Raising a lower bound with many small moment matrices: one C–H σ bond and one Ti–C σ bond of Ti(CH₃)(OH)₂⁺

Ti(CH₃)(OH)₂⁺, trigonal planar at the metal. Bond lengths in Å: Ti–C 2.08; C–H4 1.10. We keep 4 electrons in 4 localized RHF/def2-SVP orbitals, and freeze the other 44. Filled in the mean field: 1 = σ(C–H4), 2 = σ(Ti–C). Empty: 3 = σ*(Ti–C), 4 = σ*(C–H4).

Let a_p and b_p remove an up and a down electron from orbital p, and E_pq = a_p†a_q + b_p†b_q. Then H = Σ h_pq E_pq + ½ Σ (pq|rs) (E_pq E_rs − δ_qr E_ps) is defined by these rounded integrals, with h_pq = h_qp and (pq|rs) = (qp|rs) = (rs|pq). Any others are set to zero. That can drop small repulsion integrals, apart from their mean field, which we add to h. With that and the rounding, this H is only a model of the active space. Energies are in millihartree.
h11 = −2275, h22 = −1997, h33 = −1401, h44 = −1411, h12 = −138, h13 = 24, h14 = −144, h23 = 242, h24 = −45, h34 = 30
(11|11) = 678, (11|22) = 381, (11|33) = 305, (11|44) = 625, (22|22) = 533, (22|33) = 441, (22|44) = 377, (33|33) = 465, (33|44) = 302, (44|44) = 633
(12|12) = 20, (13|13) = 13, (14|14) = 149, (23|23) = 131, (24|24) = 17, (34|34) = 12
(11|12) = 21, (11|13) = 5, (11|23) = −105, (11|24) = 25, (11|34) = −5, (22|12) = 22, (22|13) = −20, (22|14) = 79, (22|23) = −46, (22|24) = 5, (22|34) = −3, (33|12) = 7, (33|13) = −19, (33|14) = 58, (33|23) = 45, (44|12) = 12, (44|13) = 8, (44|14) = −17, (44|23) = −109, (44|24) = 18
(12|13) = −14, (12|14) = 9, (12|23) = −11, (12|24) = 15, (12|34) = −12, (13|14) = −5, (13|23) = −7, (13|24) = −10, (13|34) = 10, (14|23) = −39, (14|24) = −6, (14|34) = 8, (23|24) = −3, (23|34) = −4, (24|34) = −13

E₀ is the lowest energy of this finite-basis H for 4 electrons with total spin 0. ⟨H⟩ is linear in the moments γ_pq = ⟨E_pq⟩ and Γ(pq|rs) = ⟨E_pq E_rs⟩ − δ_qr γ_ps, the spin-free one- and two-electron reduced density matrices (RDMs). As H is real, we can take the state to be real, with γ_pq = γ_qp and Γ(pq|rs) = Γ(rs|pq) = Γ(qp|sr). Minimizing ⟨H⟩ over all values of the moments that meet a chosen set of necessary conditions is a semidefinite program, and gives a lower bound (the variational 2-RDM method, or bootstrap).

Our operators are the excitations E_pq, the triplet excitations M_pq = √6 b_p†a_q, the singlet pairs S_pq = b_q a_p + b_p a_q, the triplet pairs T_pq = √6 a_q a_p, the hole pairs S† and T†, and c_p = √2 a_p and c†. The square roots only clear fractions. Averaging a state over all directions of its spin leaves γ and Γ unchanged, so we always do so, for trial states too. Then γ and Γ determine the averages of our operators' products, through ⟨a_p†a_q⟩ = γ_pq/2, ⟨a_p†b_r†b_s a_q⟩ = [2Γ(pq|rs) + Γ(ps|rq)]/6 and ⟨a_p†a_r†a_s a_q⟩ = [Γ(pq|rs) − Γ(ps|rq)]/6, and the same with a and b exchanged.

The N-representability conditions that we impose are:
- Sum rules, two for the number of electrons and one for the total spin: Σ γ_pp = 4, Σ_r Γ(pq|rr) = 3γ_pq and Σ_r Γ(pr|rq) = 0.
- The square O†O has ⟨O†O⟩ ≥ 0 for every real combination O of the operators in a chosen basis, so that their moment matrix ⟨A†B⟩ is positive semidefinite. It has a block for each type of operator, and the constant 1 counts as type E. Complete blocks give the P (S, T), Q (S†, T†) and G (E, M) conditions.

For a cubic operator O, the three-body terms cancel in the anticommutator {O†, O} = O†O + OO†, which we take as its square. So ⟨{O†, O}⟩ ≥ 0 is one more condition on the same moments (Erdahl). Cubic operators in the basis get blocks of their own, with entries ⟨{A†, B}⟩. The blocks Ec and Ma hold the products E_pq c_r (spin 1/2) and M_pq a_r (spin 3/2), and if complete they give the T2 condition. Sc and Ta hold S_pq c_r (spin 1/2) and T_pq a_r (spin 3/2), and give T1. Not all are independent, as S_pq c_r + S_qr c_p + S_rp c_q = 0.

This H is small enough to diagonalize, so we do that first. To make a trial state, we take the main kets of the exact lowest state, and optimize and round their amplitudes. This trial state, which we don't normalize, gives an upper bound. In its kets, pq creates the singlet pair a_p†b_q† + a_q†b_p†, and pp creates a_p†b_p†.
ψ = 1000|11 22⟩ − 162|11 33⟩ − 88|22 44⟩ + 30|11 23⟩ − 23|12 33⟩ + 15|33 44⟩ − 12|12 34⟩ + 12|14 23⟩ − 10|22 33⟩ − 7|11 44⟩ − 7|12 44⟩ − 6|13 22⟩ − 4|14 33⟩ + 4|22 34⟩ − 3|11 24⟩ + 3|11 34⟩ − 3|23 44⟩ − 2|13 44⟩ + 2|24 33⟩
Its energy is U ≈ −5886.833, and its correlation energy, counted from its first ket, is 38. The orbitals hold 1.98, 1.94, 0.06 and 0.02 electrons. By the gap we mean U minus the lower bound, and by a gain or loss a rise or fall of the lower bound. We also use E₀ to judge our progress and decide when to stop.

We start with every linear and quadratic operator in the basis. The bound is then −5887.662.

Small matrices are cheaper than large ones, so instead of enlarging that basis we now choose small sets of operators of one type, and require each set's own moment matrix to be positive semidefinite. Sets may overlap. A step can start a new set, extend one, or merge two, and its cost is the number of new entries below the diagonal. At each step we look for moves that would rule out the current minimizer, and shortlist them by cheap estimates that use ψ. We try each candidate by solving again, and keep the one that gains most for its cost. Those that we show or work through are picked afterwards: the best of each sort of move, and a random sample of the others. Choices are made before rounding, and ties or very near ties are broken arbitrarily. Gains, losses and computed bounds follow from the rounded gaps, so a very small gain or loss shows as zero. Moments, matrix entries, weights and other diagnostics are each rounded from unrounded values, so they can disagree in the last digits, or show as zero when small. Numbers are computed in floating point unless they are called proved. Proved bounds are rounded outwards, and the windows between them come from the printed numbers, as do percentages. By the minimizer we mean the optimal moments, taken near their analytic centre if they aren't unique.

Steps 1 to 15, showing only what we keep:
step | gap | choice | cost | gain
1 | 0.829 | start {M32a4, M41a4} | 1 | 0.188
2 | 0.641 | start {S13c4, S33c2} | 1 | 0.080
3 | 0.561 | add M42a3 to {M32a4, M41a4} | 2 | 0.094
4 | 0.467 | add M41a3 to {M32a4, M41a4, M42a3} | 3 | 0.060
5 | 0.407 | start {M21a4, M43a4} | 1 | 0.016
6 | 0.391 | add M23a4 to {M32a4, M41a3, M41a4, M42a3} | 4 | 0.038
7 | 0.353 | start {S13c4, S24c1} | 1 | 0.007
8 | 0.346 | add M13a4 to {M23a4, M32a4, M41a3, M41a4, M42a3} | 5 | 0.023
9 | 0.323 | start {S11c4, S24c3} | 1 | 0.005
10 | 0.318 | add M33a4 to {M13a4, M23a4, M32a4, M41a3, M41a4, M42a3} | 6 | 0.024
11 | 0.294 | add S34c1 to {S11c4, S24c3} | 2 | 0.007
12 | 0.287 | add S24c1 to {S11c4, S24c3, S34c1} | 3 | 0.009
13 | 0.278 | add M12a3 to {M13a4, M23a4, M32a4, M33a4, M41a3, M41a4, M42a3} | 7 | 0.019
14 | 0.259 | add M21a2 to {M12a3, M13a4, M23a4, M32a4, M33a4, M41a3, M41a4, M42a3} | 8 | 0.022
15 | 0.237 | add M31a2 to {M12a3, M13a4, M21a2, M23a4, M32a4, M33a4, M41a3, M41a4, M42a3} | 9 | 0.048

The dual solution is a certificate: it writes ⟨H⟩ as the bound plus nonnegative terms, such as weighted squares. A term's slack is its value in ψ, so the slacks add up to the gap and show where the bound, or ψ, falls short. In a tight certificate, an operator's square can therefore have a large weight only if the operator nearly annihilates ψ. A certificate's split into squares isn't unique, so squares that we quote in different places can come from different splits.

Step 16. The gap is 0.189. We try 24 candidates, and show 9.
Slack in each block or other part of the certificate, leaving out any that rounds to zero: E 0.084, M 0.013, S 0.011, S† 0.019, T 0.006, T† 0.006, Ma 0.035, Sc 0.015.
Terms with most slack, taking at most one from each block: the square of E14 − 0.25 E23 − 0.19 E33 + 0.32 + … with weight 402 has 0.054; the square of M12a3 − 0.83 M42a3 − 0.43 M33a4 + 0.39 M21a2 + … with weight 51 has 0.016.
The minimizer has Γ(11|23) = 0.0975 (0.0962 in ψ; coefficient −210 in ⟨H⟩, counting every term with this moment) and γ33 = 0.0573 (0.0568 in ψ). For A = S13c4, B = S24c1 and C = S33c2,
⟨{A†, A}⟩ = 4 − 2γ11 − 2γ33 − 2γ44 + 2Γ(11|33) + Γ(11|44) + 2Γ(13|31) + Γ(33|44) = 0.00072
⟨{A†, B}⟩ = γ23 − Γ(11|23) − Γ(12|31) − Γ(23|44) − Γ(24|43) = −0.00086, ⟨{B†, B}⟩ = 4 − 2γ11 − 2γ22 − 2γ44 + Γ(11|22) + Γ(11|44) + 2Γ(22|44) + 2Γ(24|42) = 0.00101
⟨{A†, C}⟩ = 2Γ(13|42) = 0.0007, ⟨{B†, C}⟩ = −2Γ(13|43) = 0.0011, ⟨{C†, C}⟩ = 8 − 4γ22 − 8γ33 + 4Γ(22|33) + 4Γ(33|33) = 0.0054
So O = A + 0.9B − 0.3C has ⟨{O†, O}⟩ = −0.00054, against 0.00040 in ψ.
candidate | a violated O | ⟨{O†, O}⟩ | in ψ | cost | gain
merge {S13c4, S33c2} and {S13c4, S24c1} | S13c4 + 0.9 S24c1 − 0.3 S33c2 | −0.00054 | 0.00040 | 1 | 0.011
merge {S13c4, S24c1} and {S11c4, S24c1, S24c3, S34c1} | S13c4 + 0.9 S11c4 − 0.2 S34c1 − 0.01 S24c3 | −0.0012 | 0.0010 | 3 | 0.007
add M41a2 to {M12a3, M13a4, M21a2, M23a4, M31a2, M32a4, M33a4, M41a3, M41a4, M42a3} | M21a2 − 0.9 M41a4 + 0.03 M31a2 − 0.02 M41a2 | −0.0011 | 0.0014 | 10 | 0.036
add S23c1 to {S13c4, S24c1} | S24c1 + 0.8 S13c4 + 0.3 S23c1 | −0.00082 | 0.00085 | 2 | 0.018
add S33c4 to {S13c4, S24c1} | S24c1 + 0.6 S13c4 + 0.01 S33c4 | −0.00022 | 0.00025 | 2 | 0.007
add S22c4 to {S11c4, S24c1, S24c3, S34c1} | S11c4 + 0.6 S24c1 − 0.4 S34c1 − 0.1 S22c4 | −0.00062 | 0.00055 | 4 | 0.009
add S33c1 to {S11c4, S24c1, S24c3, S34c1} | S24c1 + 0.5 S24c3 − 0.1 S34c1 − 0.05 S33c1 | −0.00030 | 0.00054 | 4 | 0.012
start {M12a4, M33a4, M43a4} | M43a4 + 0.3 M33a4 − 0.1 M12a4 | −0.00029 | 0.00068 | 3 | 0.008
start {S11c3, S13c2, S14c2, S24c1} | S24c1 − 0.9 S14c2 − 0.7 S13c2 − 0.15 S11c3 | −0.0019 | 0.00075 | 6 | 0.026
We merge {S13c4, S33c2} and {S13c4, S24c1}.

Step 17. The gap is 0.178. We try 25 candidates, and show 7.
The minimizer has γ24 = −0.014 (−0.005 in ψ; coefficient −90 in ⟨H⟩) and Γ(11|23) = 0.0968 (0.0962 in ψ; coefficient −210 in ⟨H⟩). For A = S24c1, B = S13c4 and C = S23c1,
⟨{A†, A}⟩ = 4 − 2γ11 − 2γ22 − 2γ44 + Γ(11|22) + Γ(11|44) + 2Γ(22|44) + 2Γ(24|42) = 0.00097
⟨{A†, B}⟩ = γ23 − Γ(11|23) − Γ(12|31) − Γ(23|44) − Γ(24|43) = −0.00072, ⟨{B†, B}⟩ = 4 − 2γ11 − 2γ33 − 2γ44 + 2Γ(11|33) + Γ(11|44) + 2Γ(13|31) + Γ(33|44) = 0.0009
⟨{A†, C}⟩ = −2γ34 + Γ(11|34) + 2Γ(22|34) + 2Γ(23|42) = −0.0030, ⟨{B†, C}⟩ = γ24 + Γ(12|41) − Γ(23|34) − Γ(24|33) = −0.0005, ⟨{C†, C}⟩ = 4 − 2γ11 − 2γ22 − 2γ33 + Γ(11|22) + Γ(11|33) + 2Γ(22|33) + 2Γ(23|32) = 0.013
So O = A + 0.7B + 0.2C has ⟨{O†, O}⟩ = −0.00042, against 0.00053 in ψ.
candidate | a violated O | ⟨{O†, O}⟩ | in ψ | cost | gain
add S13c2 to {S11c4, S24c1, S24c3, S34c1} | S24c1 + 0.8 S11c4 + 0.8 S24c3 − 0.5 S13c2 − 0.4 S34c1 | −0.0010 | 0.00087 | 4 | 0.016
add S14c2 to {S11c4, S24c1, S24c3, S34c1} | S24c1 + 0.9 S24c3 + 0.7 S11c4 − 0.3 S14c2 − 0.3 S34c1 | −0.00053 | 0.00049 | 4 | 0.007
add S22c4 to {S11c4, S24c1, S24c3, S34c1} | S11c4 + 0.6 S24c1 − 0.4 S34c1 − 0.1 S22c4 | −0.00072 | 0.00055 | 4 | 0.011
add S22c4 to {S13c4, S24c1, S33c2} | S24c1 + 0.6 S13c4 − 0.3 S33c2 − 0.05 S22c4 | −0.00045 | 0.00051 | 3 | 0.013
add S23c1 to {S13c4, S24c1, S33c2} | S24c1 + 0.7 S13c4 + 0.2 S23c1 | −0.00042 | 0.00053 | 3 | 0.012
add S33c4 to {S13c4, S24c1, S33c2} | S24c1 − 0.3 S33c2 + 0.014 S33c4 | −0.00047 | 0.00041 | 3 | 0.029
start {S11c4, S13c4} | S13c4 + 0.8 S11c4 | −0.00081 | 0.00082 | 1 | 0.002
We add S33c4 to {S13c4, S24c1, S33c2}.

Step 18. The gap is 0.149. We try 20 candidates, and show 7.
The minimizer has Γ(12|23) = 0.015 (0.009 in ψ; coefficient −22 in ⟨H⟩) and γ13 = −0.015 (−0.010 in ψ; coefficient 48 in ⟨H⟩). For A = S24c1, B = S23c4 and C = S33c4,
⟨{A†, A}⟩ = 4 − 2γ11 − 2γ22 − 2γ44 + Γ(11|22) + Γ(11|44) + 2Γ(22|44) + 2Γ(24|42) = 0.00121
⟨{A†, B}⟩ = γ13 − Γ(12|23) − Γ(13|22) + Γ(14|43) = 0.00091, ⟨{B†, B}⟩ = 4 − 2γ22 − 2γ33 − 2γ44 + 2Γ(22|33) + Γ(22|44) + 2Γ(23|32) + Γ(33|44) = 0.0123
⟨{A†, C}⟩ = −2Γ(13|23) = −0.086, ⟨{B†, C}⟩ = −4γ23 + 4Γ(23|33) + 2Γ(23|44) = −0.236, ⟨{C†, C}⟩ = 8 − 8γ33 − 4γ44 + 4Γ(33|33) + 4Γ(33|44) = 7.70
So O = A + 0.3B + 0.02C has ⟨{O†, O}⟩ = −0.00033, against 0.00022 in ψ.
candidate | a violated O | ⟨{O†, O}⟩ | in ψ | cost | gain
add M22a3 to {M12a3, M13a4, M21a2, M23a4, M31a2, M32a4, M33a4, M41a3, M41a4, M42a3} | M21a2 − 0.7 M22a3 − 0.6 M41a4 + 0.05 M31a2 | −0.0010 | 0.00051 | 10 | 0.013
add S11c3 to {S11c4, S24c1, S24c3, S34c1} | S24c3 + 0.9 S11c4 + 0.6 S24c1 − 0.2 S34c1 + 0.04 S11c3 | −0.00038 | 0.00031 | 4 | 0.006
add S13c2 to {S11c4, S24c1, S24c3, S34c1} | S11c4 + S24c3 + 0.8 S24c1 − 0.4 S13c2 − 0.3 S34c1 | −0.00046 | 0.00032 | 4 | 0.006
add S14c2 to {S11c4, S24c1, S24c3, S34c1} | S24c3 + 0.9 S11c4 + 0.8 S24c1 − 0.3 S14c2 − 0.3 S34c1 | −0.00035 | 0.00054 | 4 | 0.003
add S11c4 to {S13c4, S24c1, S33c2, S33c4} | S24c1 + 0.8 S13c4 + 0.7 S11c4 − 0.3 S33c2 + 0.01 S33c4 | −0.00055 | 0.00054 | 4 | 0.003
add S23c4 to {S13c4, S24c1, S33c2, S33c4} | S24c1 + 0.3 S23c4 + 0.02 S33c4 | −0.00033 | 0.00022 | 4 | 0.015
add S34c2 to {S13c4, S24c1, S33c2, S33c4} | S24c1 − 0.3 S34c2 + 0.015 S33c4 | −0.00021 | 0.00024 | 4 | 0.013
We add S23c4 to {S13c4, S24c1, S33c2, S33c4}.

Step 19. The gap is 0.134. We try 19 candidates, and show 8.
Terms with most slack: the square of E14 − 0.24 E23 + 0.1 E41 − 0.07 E32 + … with weight 381 has 0.049; the square of S12† + 0.62 S11† + 0.3 S22† + 0.07 S14† + … with weight 44 has 0.013; the square of M42a3 − 0.85 M41a4 − 0.62 M33a4 + 0.5 M12a3 + … with weight 38 has 0.011.
The minimizer has Γ(11|13) = −0.017 (−0.010 in ψ; coefficient 10 in ⟨H⟩). For A = S13c4, B = S11c4 and C = S44c2,
⟨{A†, A}⟩ = 4 − 2γ11 − 2γ33 − 2γ44 + 2Γ(11|33) + Γ(11|44) + 2Γ(13|31) + Γ(33|44) = 0.0008
⟨{A†, B}⟩ = −4γ13 + 4Γ(11|13) + 2Γ(13|44) = −0.00151, ⟨{B†, B}⟩ = 8 − 8γ11 − 4γ44 + 4Γ(11|11) + 4Γ(11|44) = 0.0015
⟨{A†, C}⟩ = −2Γ(12|34) − 2Γ(14|32) = 0.000, ⟨{B†, C}⟩ = −4Γ(12|14) = 0.008, ⟨{C†, C}⟩ = 8 − 4γ22 − 8γ44 + 4Γ(22|44) + 4Γ(44|44) = 0.28
So O = A + 0.9B − 0.02C has ⟨{O†, O}⟩ = −0.00088, against 0.00090 in ψ.
candidate | a violated O | ⟨{O†, O}⟩ | in ψ | cost | gain
add M21a3 to {M12a3, M13a4, M21a2, M23a4, M31a2, M32a4, M33a4, M41a3, M41a4, M42a3} | M33a4 + 0.8 M12a3 + 0.4 M21a2 + 0.2 M21a3 − 0.026 M23a4 + 0.014 M13a4 | −0.00032 | 0.00029 | 10 | 0.016
add M31a4 to {M12a3, M13a4, M21a2, M23a4, M31a2, M32a4, M33a4, M41a3, M41a4, M42a3} | M31a4 + M33a4 − 0.6 M21a2 − 0.1 M32a4 + 0.05 M41a3 | −0.0012 | 0.0012 | 10 | 0.024
add S13c4 to {S11c4, S24c1, S24c3, S34c1} | S13c4 + 0.8 S11c4 | −0.00069 | 0.00082 | 4 | 0.002
start {M11a4, M12a4, M33a4, M43a4} | M43a4 − 0.3 M11a4 + 0.3 M33a4 − 0.1 M12a4 | −0.00024 | 0.00044 | 6 | 0.004
start {M21a3, M31a4, M32a4, M33a4} | M33a4 + 0.8 M31a4 + 0.1 M21a3 − 0.1 M32a4 | −0.0012 | 0.00064 | 6 | 0.005
start {S11c3, S11c4, S13c4} | S13c4 + 0.8 S11c4 + 0.02 S11c3 | −0.00084 | 0.00076 | 3 | 0.001
start {S11c4, S13c4} | S13c4 + 0.8 S11c4 | −0.00069 | 0.00082 | 1 | 0.001
start {S11c4, S13c4, S44c2} | S13c4 + 0.9 S11c4 − 0.02 S44c2 | −0.00088 | 0.00090 | 3 | 0.001
We add M31a4 to {M12a3, M13a4, M21a2, M23a4, M31a2, M32a4, M33a4, M41a3, M41a4, M42a3}.

Step 20. The gap is 0.110. We try 18 candidates, and show 7.
The minimizer has Γ(13|31) = −0.0553 (−0.0549 in ψ; coefficient 13 in ⟨H⟩) and γ33 = 0.05703 (0.05678 in ψ). For A = S13c4 and B = S24c3,
⟨{A†, A}⟩ = 4 − 2γ11 − 2γ33 − 2γ44 + 2Γ(11|33) + Γ(11|44) + 2Γ(13|31) + Γ(33|44) = 0.00051
⟨{A†, B}⟩ = γ12 − Γ(12|33) − Γ(12|44) − Γ(13|32) − Γ(14|42) = 0.00111, ⟨{B†, B}⟩ = 4 − 2γ22 − 2γ33 − 2γ44 + Γ(22|33) + 2Γ(22|44) + 2Γ(24|42) + Γ(33|44) = 0.00194
So O = A − 0.5B has ⟨{O†, O}⟩ = −0.00012, against 0.00016 in ψ.
candidate | a violated O | ⟨{O†, O}⟩ | in ψ | cost | gain
merge {M21a4, M43a4} and {M12a3, M13a4, M21a2, M23a4, M31a2, M31a4, M32a4, M33a4, M41a3, M41a4, M42a3} | (no short one found with round coefficients and a sizeable violation) | – | – | 22 | 0.015
add M11a2 to {M12a3, M13a4, M21a2, M23a4, M31a2, M31a4, M32a4, M33a4, M41a3, M41a4, M42a3} | M11a2 − 0.6 M12a3 + 0.5 M21a2 − 0.5 M41a4 − 0.07 M41a3 | −0.00045 | 0.00011 | 11 | 0.007
add M21a3 to {M12a3, M13a4, M21a2, M23a4, M31a2, M31a4, M32a4, M33a4, M41a3, M41a4, M42a3} | M33a4 + 0.3 M41a4 + 0.25 M21a2 + 0.13 M21a3 − 0.024 M23a4 + 0.01 M13a4 | −0.00014 | 0.00020 | 11 | 0.013
add M22a3 to {M12a3, M13a4, M21a2, M23a4, M31a2, M31a4, M32a4, M33a4, M41a3, M41a4, M42a3} | M42a3 − 0.7 M21a2 + 0.4 M22a3 − 0.15 M41a3 − 0.03 M31a2 − 0.02 M13a4 | −0.00036 | 0.00014 | 11 | 0.007
add M22a4 to {M12a3, M13a4, M21a2, M23a4, M31a2, M31a4, M32a4, M33a4, M41a3, M41a4, M42a3} | M42a3 − 0.53 M21a2 − 0.14 M41a3 − 0.1 M22a4 − 0.02 M13a4 − 0.014 M31a2 | −0.000042 | 0.000025 | 11 | 0.005
add S13c4 to {S11c4, S24c1, S24c3, S34c1} | S13c4 − 0.8 S24c3 − 0.4 S11c4 | −0.00041 | 0.00015 | 4 | 0.002
start {S13c4, S24c3} | S13c4 − 0.5 S24c3 | −0.00012 | 0.00016 | 1 | 0.001
We add M21a3 to {M12a3, M13a4, M21a2, M23a4, M31a2, M31a4, M32a4, M33a4, M41a3, M41a4, M42a3}.

Step 21. The gap is 0.097. We try 21 candidates, and show 6.
Slack by part: E 0.068, M 0.002, S 0.010, S† 0.007, Ma 0.005, Sc 0.005.
candidate | a violated O | ⟨{O†, O}⟩ | in ψ | cost | gain
merge {M21a4, M43a4} and {M12a3, M13a4, M21a2, M21a3, M23a4, M31a2, M31a4, M32a4, M33a4, M41a3, M41a4, M42a3} | (no short one found with round coefficients and a sizeable violation) | – | – | 24 | 0.012
add M11a2 to {M12a3, M13a4, M21a2, M21a3, M23a4, M31a2, M31a4, M32a4, M33a4, M41a3, M41a4, M42a3} | M11a2 + M21a2 − 0.9 M41a4 − 0.1 M41a3 + 0.02 M31a2 | −0.00065 | 0.00030 | 12 | 0.008
add M41a2 to {M12a3, M13a4, M21a2, M21a3, M23a4, M31a2, M31a4, M32a4, M33a4, M41a3, M41a4, M42a3} | M21a2 − M41a4 + 0.03 M31a2 − 0.02 M41a3 − 0.006 M41a2 − 0.005 M13a4 | −0.00014 | 0.00014 | 12 | 0.005
add S22c4 to {S13c4, S23c4, S24c1, S33c2, S33c4} | (no short one found with round coefficients and a sizeable violation) | – | – | 5 | 0.001
add S24c3 to {S13c4, S23c4, S24c1, S33c2, S33c4} | S24c3 − 0.9 S13c4 − 0.01 S33c4 | −0.00027 | 0.00024 | 5 | 0.004
start {S13c4, S24c3} | S13c4 − 0.5 S24c3 | −0.000087 | 0.00016 | 1 | 0.001
We start {S13c4, S24c3}.

Step 22. The gap is 0.096. We try 22 candidates, and show 7.
candidate | a violated O | ⟨{O†, O}⟩ | in ψ | cost | gain
merge {S11c4, S24c1, S24c3, S34c1} and {S13c4, S23c4, S24c1, S33c2, S33c4} | S24c3 − 0.9 S13c4 − 0.05 S23c4 + 0.03 S33c2 − 0.01 S33c4 | −0.00015 | 0.00027 | 12 | 0.006
merge {S13c4, S23c4, S24c1, S33c2, S33c4} and {S13c4, S24c3} | S24c3 − 0.8 S13c4 − 0.01 S33c4 | −0.00014 | 0.00022 | 4 | 0.003
add M32a3 to {M12a3, M13a4, M21a2, M21a3, M23a4, M31a2, M31a4, M32a4, M33a4, M41a3, M41a4, M42a3} | M32a3 − 0.63 M33a4 + 0.5 M21a2 + 0.14 M32a4 + 0.07 M41a3 − 0.01 M13a4 | −0.00035 | 0.00027 | 12 | 0.008
add S34c2 to {S13c4, S23c4, S24c1, S33c2, S33c4} | S13c4 + S23c4 + 0.9 S34c2 + 0.01 S33c4 | −0.00015 | 0.00030 | 5 | 0.003
add S11c4 to {S13c4, S24c3} | S13c4 − 0.7 S24c3 − 0.4 S11c4 | −0.00012 | 0.00011 | 2 | 0.001
add S22c4 to {S13c4, S24c3} | S13c4 − S24c3 − 0.05 S22c4 | −0.00025 | 0.00017 | 2 | 0.004
add S33c4 to {S13c4, S24c3} | S24c3 − 0.8 S13c4 − 0.01 S33c4 | −0.00014 | 0.00022 | 2 | 0.002
We add S22c4 to {S13c4, S24c3}.

Step 23. The gap is 0.092. We try 20 candidates, and show 7.
Terms with most slack: the square of E14 − 0.23 E23 + 0.1 E41 − 0.07 E32 + … with weight 391 has 0.050.
The minimizer has Γ(11|24) = −0.0133 (−0.0109 in ψ; coefficient 50 in ⟨H⟩) and Γ(24|42) = −0.01703 (−0.01668 in ψ; coefficient 17 in ⟨H⟩). For A = S24c1, B = S23c4, C = S44c1 and D = S33c4,
⟨{A†, A}⟩ = 4 − 2γ11 − 2γ22 − 2γ44 + Γ(11|22) + Γ(11|44) + 2Γ(22|44) + 2Γ(24|42) = 0.001219
⟨{A†, B}⟩ = γ13 − Γ(12|23) − Γ(13|22) + Γ(14|43) = 0.00178, ⟨{B†, B}⟩ = 4 − 2γ22 − 2γ33 − 2γ44 + 2Γ(22|33) + Γ(22|44) + 2Γ(23|32) + Γ(33|44) = 0.0124
⟨{A†, C}⟩ = −4γ24 + 2Γ(11|24) + 4Γ(24|44) = −0.00070, ⟨{B†, C}⟩ = −2Γ(12|43) − 2Γ(13|42) = −0.00214, ⟨{C†, C}⟩ = 8 − 4γ11 − 8γ44 + 4Γ(11|44) + 4Γ(44|44) = 0.0059
⟨{A†, D}⟩ = −2Γ(13|23) = −0.0866, ⟨{B†, D}⟩ = −4γ23 + 4Γ(23|33) + 2Γ(23|44) = −0.2358, ⟨{C†, D}⟩ = −4Γ(13|43) = 0.001, ⟨{D†, D}⟩ = 8 − 8γ33 − 4γ44 + 4Γ(33|33) + 4Γ(33|44) = 7.70
So O = A + 0.25B + 0.2C + 0.02D has ⟨{O†, O}⟩ = −0.00011, against 0.00019 in ψ.
candidate | a violated O | ⟨{O†, O}⟩ | in ψ | cost | gain
merge {M21a4, M43a4} and {M12a3, M13a4, M21a2, M21a3, M23a4, M31a2, M31a4, M32a4, M33a4, M41a3, M41a4, M42a3} | (no short one found with round coefficients and a sizeable violation) | – | – | 24 | 0.008
add M11a2 to {M12a3, M13a4, M21a2, M21a3, M23a4, M31a2, M31a4, M32a4, M33a4, M41a3, M41a4, M42a3} | M21a2 + 0.9 M11a2 − 0.9 M41a4 − 0.4 M12a3 − 0.08 M41a3 + 0.02 M31a2 | −0.00026 | 0.000069 | 12 | 0.003
add M32a3 to {M12a3, M13a4, M21a2, M21a3, M23a4, M31a2, M31a4, M32a4, M33a4, M41a3, M41a4, M42a3} | M32a3 − 0.7 M33a4 − 0.1 M21a3 + 0.1 M32a4 + 0.07 M41a3 − 0.01 M13a4 | −0.00037 | 0.00014 | 12 | 0.004
add S24c3 to {S13c4, S23c4, S24c1, S33c2, S33c4} | S13c4 − 0.8 S24c3 + 0.7 S24c1 − 0.1 S33c2 + 0.014 S33c4 | −0.000065 | 0.00014 | 5 | 0.000
add S34c2 to {S13c4, S23c4, S24c1, S33c2, S33c4} | S13c4 + S24c1 + 0.8 S23c4 + 0.7 S34c2 − 0.1 S33c2 + 0.02 S33c4 | −0.00012 | 0.00013 | 5 | 0.000
add S44c1 to {S13c4, S23c4, S24c1, S33c2, S33c4} | S24c1 + 0.25 S23c4 + 0.2 S44c1 + 0.02 S33c4 | −0.00011 | 0.00019 | 5 | 0.003
start {M12a4, M21a4, M32a4, M41a4} | M21a4 − 0.9 M41a4 + 0.1 M12a4 − 0.1 M32a4 | −0.00081 | 0.00038 | 6 | 0.003
We add S44c1 to {S13c4, S23c4, S24c1, S33c2, S33c4}.

Step 24. The gap is 0.089. We try 18 candidates, and show 5.
candidate | a violated O | ⟨{O†, O}⟩ | in ψ | cost | gain
merge {M21a4, M43a4} and {M12a3, M13a4, M21a2, M21a3, M23a4, M31a2, M31a4, M32a4, M33a4, M41a3, M41a4, M42a3} | (no short one found with round coefficients and a sizeable violation) | – | – | 24 | 0.006
merge {S11c4, S24c1, S24c3, S34c1} and {S13c4, S23c4, S24c1, S33c2, S33c4, S44c1} | (no short one found with round coefficients and a sizeable violation) | – | – | 15 | 0.005
add M11a3 to {M12a3, M13a4, M21a2, M21a3, M23a4, M31a2, M31a4, M32a4, M33a4, M41a3, M41a4, M42a3} | M21a2 − 0.8 M41a4 − 0.3 M42a3 + 0.2 M11a3 + 0.035 M31a2 + 0.02 M41a3 | −0.000090 | 0.000041 | 12 | 0.002
add S11c3 to {S13c4, S23c4, S24c1, S33c2, S33c4, S44c1} | (no short one found with round coefficients and a sizeable violation) | – | – | 6 | 0.003
add S22c4 to {S13c4, S23c4, S24c1, S33c2, S33c4, S44c1} | (no short one found with round coefficients and a sizeable violation) | – | – | 6 | 0.002
We add S11c3 to {S13c4, S23c4, S24c1, S33c2, S33c4, S44c1}.

Steps 25 to 27, showing only what we keep:
step | gap | choice | cost | gain
25 | 0.086 | add M11a2 to {M12a3, M13a4, M21a2, M21a3, M23a4, M31a2, M31a4, M32a4, M33a4, M41a3, M41a4, M42a3} | 12 | 0.004
26 | 0.082 | add M32a3 to {M11a2, M12a3, M13a4, M21a2, M21a3, M23a4, M31a2, M31a4, M32a4, M33a4, M41a3, M41a4, M42a3} | 13 | 0.006
27 | 0.076 | add M11a3 to {M11a2, M12a3, M13a4, M21a2, M21a3, M23a4, M31a2, M31a4, M32a3, M32a4, M33a4, M41a3, M41a4, M42a3} | 14 | 0.016

We stop here, because the gap meets our target of 0.070. We did try 15 more candidates, which would have gained up to 0.006, but we leave them out. We end with 5 sets and 136 entries, for which the bound is −5886.893 and the gap is 0.060:
set | loss if removed
M21a4, M43a4 | 0.000
M11a2, M11a3, M12a3, M13a4, M21a2, M21a3, M23a4, M31a2, M31a4, M32a3, M32a4, M33a4, M41a3, M41a4, M42a3 | 0.590
S11c4, S24c1, S24c3, S34c1 | 0.000
S13c4, S22c4, S24c3 | 0.000
S11c3, S13c4, S23c4, S24c1, S33c2, S33c4, S44c1 | 0.026
Merging all the sets of each type would take 191 entries and leave a gap of 0.054.

Completing every cubic block would leave a gap of 0.014.

The sum-of-squares certificate for the conditions that we chose, rounded to rational numbers and verified in exact arithmetic, proves E₀ ≥ −5886.894. These are some of its main squares:
weight | operator | slack
208 | E14 − 0.41 E23 − 0.16 E33 + 0.24 + … | 0.033
116 | S33 + 0.2 S34 + 0.16 S22 + 0.14 S23 + … | 0.005
156 | M32a3 − 0.85 M11a2 − 0.61 M21a2 − 0.52 M41a4 + … | 0.003
70 | M21a2 + 0.34 M33a4 − 0.34 M31a4 + 0.23 M11a2 + … | 0.001
67 | M42a3 − 0.55 M12a3 + 0.34 M31a4 − 0.12 M41a3 + … | 0.001
43 | M41a4 + 0.59 M11a2 − 0.51 M31a4 + 0.51 M12a3 + … | 0.002
To see why S33 and S22 go together, note that S33|11 33⟩ = S22|11 22⟩. These kets have amplitudes −162 and 1000 in ψ, so they cancel in S33 + 0.16 S22. Its square averages to 0.0046 in ψ, against 0.11 for S33 alone.
Since M42a3 takes an electron from the nearly empty σ*(Ti–C), and its adjoint takes an electron from the nearly empty σ*(C–H4), both nearly annihilate ψ, and its square averages to only 0.0044 there.
Since M31a4 takes an electron from the nearly empty σ*(C–H4), and its adjoint puts an electron into the nearly full σ(C–H4), both nearly annihilate ψ, and its square averages to only 0.0043 there.

With the trial state, we have proved −5886.894 ≤ E₀ ≤ −5886.833, a window of 0.061, or 0.16% of ψ's correlation energy. Our earlier diagonalization gave E₀ ≈ −5886.847, so the lower bound is off by 0.047 and the upper by 0.014.